The anatomy of a DQG certificate for HPO with O–P–H at 180°, (12e, 9o)

The model geometry is Cs, with these bond lengths in Å: P–O 1.50; P–H 1.48. Angle: H–P–O 105°. From there the angle O–P–H is set to 180°. H is the Coulomb Hamiltonian of 12 electrons in the 9 natural orbitals of a ¹A′ CASSCF/def2-SVP solution, with 6 inner orbitals (5 a′, 1 a″) kept full. This finite model is defined by its integrals in double precision, and its lower bounds say nothing about the continuum.

Orbitals (Cs labels; main atomic weights; outer means beyond the valence shells):
1 (a′): σ(P–H); H 1s 52%, P 3p 23%
2 (a′): on O; O 2s 80%, O 2p 11%
3 (a′): σ(P–O); O 2p 65%, P 3s 17%
4 (a′), 5 (a″): π(P–O); O 2p 71%, P 3p 28%
6 (a′): σ*(P–O, P–H); P 3s 56%, H 1s 14%, non-valence 10%
7 (a′), 8 (a″): π*(P–O); P 3p 70%, O 2p 28%
9 (a′): partly outer

The determinant Φ with occupations |222222000⟩ lies at −415.7542 hartree. E is H's lowest singlet eigenvalue, in millihartree (mEh) from there, and −E will be called the correlation energy. Which spin and symmetry blocks of the D, Q and G conditions carry the lower bound, and which squares hold its slack?

Energy bounds are rounded outwards (lower ones down, upper ones up). The gaps and percentages that follow come from the printed numbers, except the channels' shares in Φ and Ψ, which are rounded to add up to 100%.

⟨H⟩ is linear in the one- and two-electron density matrices (the moments), so its minimum under conditions that every state obeys is a lower bound, here certified in interval arithmetic. The minimizing moments are called the optimum. With annihilators a, occupations n = a†a and their total N, ⟨B†B⟩ ≥ 0 for any linear combination B of monomials aa (D), a†a† (Q) or a†a (G). For aaa (T1) or a†aa (T2), the three-electron terms cancel in ⟨B†B + BB†⟩ ≥ 0. T2′ is ⟨B†B + CC†⟩ ≥ 0, where C is of type a†aa and B adds single annihilators to it. The moments are spin-invariant, and obey the sum rules ⟨X(N − 12)⟩ = ⟨XS_z⟩ = 0 for X = 1 or a†a. So the 12 electrons form 21 singlet and 45 triplet pairs, and the 6 holes 6 and 9. The singlet operators are P(p,q) = (a_p↑a_q↓ + a_q↑a_p↓)/√2, P(p,p) = a_p↑a_p↓ and C(p,q) = (a†_p↑a_q↑ + a†_p↓a_q↓)/√2, and the triplets are represented by R(p,q) = a_p↑a_q↑ and M(p,q) = a†_p↑a_q↓. Each condition thus splits into a singlet and a triplet channel, which are matrices with a row for each operator.

Full CI (1,316 ¹A′ functions) gives a state Ψ with the leading weights |222222000⟩ 0.865, |222112110⟩ 0.025, |222220200⟩ 0.024, |222220020⟩ 0.024, |222022200⟩ 0.017, |222202020⟩ 0.017 and occupations 2.000, 1.998, 1.986, 1.923, 1.923, 1.885, 0.131, 0.131, 0.023. Ψ proves E ≤ −158.274 and is numerically exact, so a lower bound's gap to that is its own slack. DQG gives E ≥ −174.18 in 0.9 s, a gap of 15.906 mEh, or 10% of the correlation energy.

The multipliers found write H − L = Σ w B†B, with L the bound and w ≥ 0 in mEh, up to the sum rules and the spin average. So in Φ the squares add up to −L = 174.18 mEh. These are the largest, with the leading terms of each normalized B (all such details are uncertified).
block | terms of B that annihilate Φ | its other terms | w | ⟨B†B⟩ in Φ | product
G singlet A′ | 0.57 C(3,9) − 0.37 C(6,9) − 0.33 C(4,7) + … | 0.26 C(1,1) − 0.16 C(7,4) − 0.16 C(8,5) − 0.16 C(3,3) + 0.13 C(6,6) + … | 1704 | 0.060 | 102
Q singlet A′ | 0.62 P†(1,6) − 0.55 P†(6,6) − 0.41 P†(3,6) + … | −0.12 P†(7,7) − 0.12 P†(8,8) + … | 537 | 0.027 | 14.5
Q singlet A′ | 0.89 P†(2,2) − 0.28 P†(2,6) − 0.16 P†(1,2) + … | 0.06 P†(7,7) + 0.06 P†(8,8) + 0.02 P†(9,9) | 1060 | 0.0073 | 7.74
G singlet A′ | 0.42 C(9,9) + 0.31 C(6,9) − 0.31 C(4,7) + … | 0.35 C(3,3) − 0.12 C(4,4) − 0.12 C(5,5) − 0.08 C(2,2) − 0.08 C(7,4) + … | 401 | 0.016 | 6.42
That is 75% of the sum.

In Ψ they add up to the gap, and the bound would be exact if every B annihilated Ψ. These are the largest there.
block | terms of B that annihilate Φ | its other terms | w | ⟨B†B⟩ in Ψ | product
G singlet A′ | 0.57 C(3,9) − 0.37 C(6,9) − 0.33 C(4,7) + … | 0.26 C(1,1) − 0.16 C(7,4) − 0.16 C(8,5) − 0.16 C(3,3) + 0.13 C(6,6) + … | 1704 | 0.0013 | 2.22
G singlet A′ | 0.65 C(3,9) + 0.48 C(2,9) + 0.27 C(4,7) + … | −0.24 C(1,1) + 0.12 C(3,3) + 0.07 C(7,4) + 0.07 C(8,5) + 0.06 C(4,4) + … | 595 | 0.0017 | 1.01
Q singlet A′ | 0.62 P†(1,6) − 0.55 P†(6,6) − 0.41 P†(3,6) + … | −0.12 P†(7,7) − 0.12 P†(8,8) + … | 537 | 0.0013 | 0.698
G singlet A′ | 0.42 C(9,9) + 0.31 C(6,9) − 0.31 C(4,7) + … | 0.35 C(3,3) − 0.12 C(4,4) − 0.12 C(5,5) − 0.08 C(2,2) − 0.08 C(7,4) + … | 401 | 0.0015 | 0.602
That is 28% of the sum.

Each channel's share of those two sums, over all its squares before rounding, and the bound without it:
channel | rows | in Φ | in Ψ | E ≥ without it | factor on the gap
D singlet | 45 | 3% | 4% | −177.24 | ×1.19
D triplet | 36 | < 1% | 1% | −174.23 | ×1.00
Q singlet | 45 | 22% | 23% | −216.4 | ×3.65
Q triplet | 36 | 1% | 14% | −185.1 | ×1.69
G singlet | 81 | 68% | 43% | −814 | ×41.2
G triplet | 81 | 6% | 15% | −184.2 | ×1.63

Without the G singlet, the optimum violates G, for example on orbitals 4, 5 [π(P–O)] and 7, 8 [π*(P–O)]. Take B₁ = a†₈↑a₅↑, B₂ = a†₈↓a₅↓ and B₃ = a†₄↑a₇↑.
rounded mean of | Ψ | optimum
B₁†B₁ = n₅↑(1−n₈↑) = n₅↑ − n₅↑n₈↑ | 0.933 | 0.807
B₂†B₂ = n₅↓(1−n₈↓) = n₅↓ − n₅↓n₈↓ | 0.933 | 0.807
B₃†B₃ = (1−n₄↑)n₇↑ = n₇↑ − n₄↑n₇↑ | 0.037 | 0.187
B₁†B₂ = a†₅↑a₈↑a†₈↓a₅↓ = −a†₅↑a†₈↓a₈↑a₅↓ | 0.015 | 0.013
B₁†B₃ = a†₅↑a₈↑a†₄↑a₇↑ = a†₄↑a†₅↑a₈↑a₇↑ | −0.059 | −0.372
B₂†B₃ = a†₅↓a₈↓a†₄↑a₇↑ = a†₄↑a†₅↓a₈↓a₇↑ | −0.089 | −0.371
For B = B₁ + B₂ + 2B₃, the last column gives ⟨B†B⟩ = 0.807 + 0.807 + 4×0.187 + 2×0.013 − 4×0.372 − 4×0.371 = −0.584, against 1.452 in Ψ.

Without the Q singlet, the optimum violates Q, for example on orbitals 4 [π(P–O)] and 7 [π*(P–O)]. Take B₁ = a†₇↑a†₇↓ and B₂ = a†₄↑a†₄↓.
rounded mean of | Ψ | optimum
B₁†B₁ = (1−n₇↑)(1−n₇↓) = 1 − n₇↑ − n₇↓ + n₇↑n₇↓ | 0.917 | 0.839
B₂†B₂ = (1−n₄↑)(1−n₄↓) = 1 − n₄↑ − n₄↓ + n₄↑n₄↓ | 0.021 | 0.002
B₁†B₂ = a₇↓a₇↑a†₄↑a†₄↓ = a†₄↑a†₄↓a₇↓a₇↑ | −0.132 | −0.201
In the last column the cross term's size exceeds the Cauchy–Schwarz limit √(0.839×0.002) = 0.041. For B = B₁ + 3B₂, ⟨B†B⟩ = 0.839 + 9×0.002 − 6×0.201 = −0.349, against 0.314 in Ψ.

Without the Q triplet, the optimum violates Q, for example on orbitals 4 [π(P–O)] and 7 [π*(P–O)]. For B = a†₄↑a†₇↑, B†B = (1−n₄↑)(1−n₇↑) = 1 − n₄↑ − n₇↑ + n₄↑n₇↑ has the mean 0.001 in Ψ, but −0.017 in that optimum.

Without the G triplet, the optimum violates G, for example on orbital 6 [σ*(P–O, P–H)]. For B = a†₆↑a₆↓, B†B = (1−n₆↑)n₆↓ = n₆↓ − n₆↑n₆↓ has the mean 0.005 in Ψ, but −0.007 in that optimum.

Without the D singlet, the optimum violates D, for example on orbitals 6 [σ*(P–O, P–H)] and 7, 8 [π*(P–O)]. Take B₁ = a₆↓a₆↑, B₂ = a₇↓a₇↑ and B₃ = a₈↓a₈↑.
rounded mean of | Ψ | optimum
B₁†B₁ = n₆↑n₆↓ | 0.938 | 0.905
B₂†B₂ = n₇↑n₇↓ | 0.048 | 0.051
B₃†B₃ = n₈↑n₈↓ | 0.048 | 0.051
B₁†B₂ = a†₆↑a†₆↓a₇↓a₇↑ | −0.148 | −0.182
B₁†B₃ = a†₆↑a†₆↓a₈↓a₈↑ | −0.148 | −0.182
B₂†B₃ = a†₇↑a†₇↓a₈↓a₈↑ | 0.027 | −0.029
For B = B₁ + 2B₂ + 2B₃, the last column gives ⟨B†B⟩ = 0.905 + 4×0.051 + 4×0.051 − 4×0.182 − 4×0.182 − 8×0.029 = −0.375, against 0.354 in Ψ.

Dropping a single symmetry block of G gives these lower bounds, and factors on the gap.
symmetry | rows | singlet | triplet
A′ | 53 | −814 (×41.2) | −184.0 (×1.62)
A″ | 28 | −178.5 (×1.27) | −174.40 (×1.01)

Adding three-index channels to DQG, one at a time:
added | rows | E ≥ | gap closed | seconds
T1 doublet | 240 | −169.81 | 27% | 1.6
T1 quartet | 84 | −173.38 | 5.0% | 1
T2′ doublet | 738 | −159.695 | 91% | 13
T2′ quartet | 324 | −167.03 | 45% | 1.8
all four | 1386 | −159.695 | 91% | 15